Charge transfer with five strictly correlated electrons on 9 sites of a triangular lattice

A finite lattice model has five electrons, at most one per site. Along two unit vectors at 60°, the sites are A (1,0), B (0,2), C (4,0), D (5,0), E (6,0), F (4,1), G (5,1), H (3,2), J (4,2):

  A     C D E
         F G
  B     H J

The Coulomb pair energy 60/r is rounded to w = 60, 35, 30, 23, 20, 17, 17, 15, 14, 13, 12, 11 at squared distances r² = 1, 3, 4, 7, 9, 12, 13, 16, 19, 21, 25, 28. For 0 ≤ x ≤ 0.6 the mean occupations are ρ = A 1 − x, B 1 − x, C 0.4 + x, D 0.4, E 0.4, F 0.5, G 0.3 + x, H 0.5, J 0.5. A plan is a mixture of configurations (lists of occupied sites) with these means, and V(x) is the least mean repulsion of any plan.

The pair energies are
   B  C  D  E  F  G  H  J
A 35 20 15 12 17 13 17 14
B    17 14 11 17 13 20 15
C       60 30 60 35 35 30
D          60 60 60 30 35
E             35 60 23 30
F                60 60 60
G                   35 60
H                      60

Lower bounds. For a potential u on the sites, let c be the least of repulsion minus summed u over the 126 configurations. Averaging over a plan gives V(x) ≥ c + Σ u_i ρ_i(x), a line of slope u_C + u_G − u_A − u_B. Each u below is optimal at the stated x, and a configuration that attains c is in brackets.
1. At x = 0, u = (3, 0, 62, 74, 38, 94, 63, 57, 56) has c = 214 − 159 = 55 (ABCEJ) and Σuρ = 195 + 122x, so V ≥ 250 + 122x.
2. At x = 0.6, u = (2, 0, 108, 127, 87, 155, 149, 95, 116) has c = 320 − 481 = −161 (ACDGH) and Σuρ = 358.5 + 255x, so V ≥ 197.5 + 255x.
3. Lines 1 and 2 cross at x ≈ 0.39, where u = (1, 0, 68, 83, 43, 115, 104, 65, 80) has c = 287 − 288 = −1 (ABCFG) and Σuρ = 239.8 + 171x, so V ≥ 238.8 + 171x.
4. Lines 1 and 3 cross at x ≈ 0.23, where u = (3, 0, 68, 80, 38, 112, 94, 65, 77) has c = 287 − 277 = 10 (ABCFG) and Σuρ = 232.6 + 159x, so V ≥ 242.6 + 159x.
5. Lines 2 and 3 cross at x ≈ 0.49, where u = (1, 0, 69, 88, 48, 116, 110, 63, 83) has c = 252 − 263 = −11 (ABCGJ) and Σuρ = 247 + 178x, so V ≥ 236 + 178x.
6. Lines 3 and 4 cross at x ≈ 0.32, where u = (3, 0, 68, 83, 43, 115, 102, 65, 80) has c = 287 − 288 = −1 (ABCFG) and Σuρ = 241.2 + 167x, so V ≥ 240.2 + 167x.

Upper bounds. At both ends, and wherever the highest line changes, a plan attains it:
x = 0: 0.3 ABDFJ + 0.2 ABCEJ + 0.2 ABCGH + 0.2 ABEFH + 0.1 ABDGH costs 0.3·282 + 0.2·214 + 0.2·240 + 0.2·247 + 0.1·252 = 250.
Lines 1 and 4, x = 7.4/37 = 0.2: 0.3 ABDGH + 0.2 ABCGH + 0.2 ACEFJ + 0.2 BCEFJ + 0.1 ABDFJ costs 0.3·252 + 0.2·240 + 0.2·308 + 0.2·305 + 0.1·282 = 274.4.
Lines 4 and 6, x = 2.4/8 = 0.3: 0.3 ABDGH + 0.3 BCEFJ + 0.1 ABCGJ + 0.1 ACDGH + 0.1 ACEFJ + 0.1 ACFGH costs 0.3·252 + 0.3·305 + 0.1·252 + 0.1·320 + 0.1·308 + 0.1·352 = 290.3.
Lines 6 and 3, x = 1.4/4 = 0.35: 0.35 BCEFJ + 0.15 ABCGJ + 0.15 ABDGH + 0.15 ACDGH + 0.1 ADFGH + 0.05 ACEGH + 0.05 ACFGH costs 0.35·305 + 0.15·252 + 0.15·252 + 0.15·320 + 0.1·367 + 0.05·280 + 0.05·352 = 298.65.
Lines 3 and 5, x = 2.8/7 = 0.4: 0.3 BCEFJ + 0.2 ABCGJ + 0.2 ADFGH + 0.1 ACDGH + 0.1 ACEGH + 0.1 BCDGH costs 0.3·305 + 0.2·252 + 0.2·367 + 0.1·320 + 0.1·280 + 0.1·319 = 307.2.
Lines 5 and 2, x = 38.5/77 = 0.5: 0.2 ACDGH + 0.2 ACEGH + 0.2 BCEFJ + 0.2 BCFGJ + 0.1 ADFGH + 0.1 BCDGJ costs 0.2·320 + 0.2·280 + 0.2·305 + 0.2·367 + 0.1·367 + 0.1·339 = 325.
x = 0.6: 0.2 ACDGH + 0.2 BCDGJ + 0.2 CEFGH + 0.1 ACEGH + 0.1 ACFGJ + 0.1 BCEFJ + 0.1 BCFGJ costs 0.2·320 + 0.2·339 + 0.2·433 + 0.1·280 + 0.1·369 + 0.1·305 + 0.1·367 = 350.5.
Mixing neighbouring plans attains it in between, so V is exact throughout. Its greatest sag below its end-to-end chord is 9.98, and relative to that the largest gap was 82% with 2 lines, 11% with 3, 6.4% with 4 and 1.3% with 5.

At a kink two potentials are optimal, so their difference stops a combination of counts n from fluctuating:
x | slope | in every optimal plan
0.2 | 122 → 159 | 31n(G) + 21n(J) + 18n(F) + 8n(H) + 6n(CD) = 45, and also n(CD) = 1
0.3 | 159 → 167 | 8n(G) + 5n(E) + 3n(DFJ) = 11, and also n(EG) = 1
0.35 | 167 → 171 | n(G) − n(A) = 0
0.4 | 171 → 178 | 6n(G) + 5n(DE) + 3n(J) + n(CF) − 2n(H) = 10, and also n(CFG) = 2
0.5 | 178 → 255 | 39n(B) + 38n(A) + 7n(H) + 6n(J) = 45, and also n(AB) = 1
For any bias b between 178 and 255, V(x) − bx is least at x = 0.5.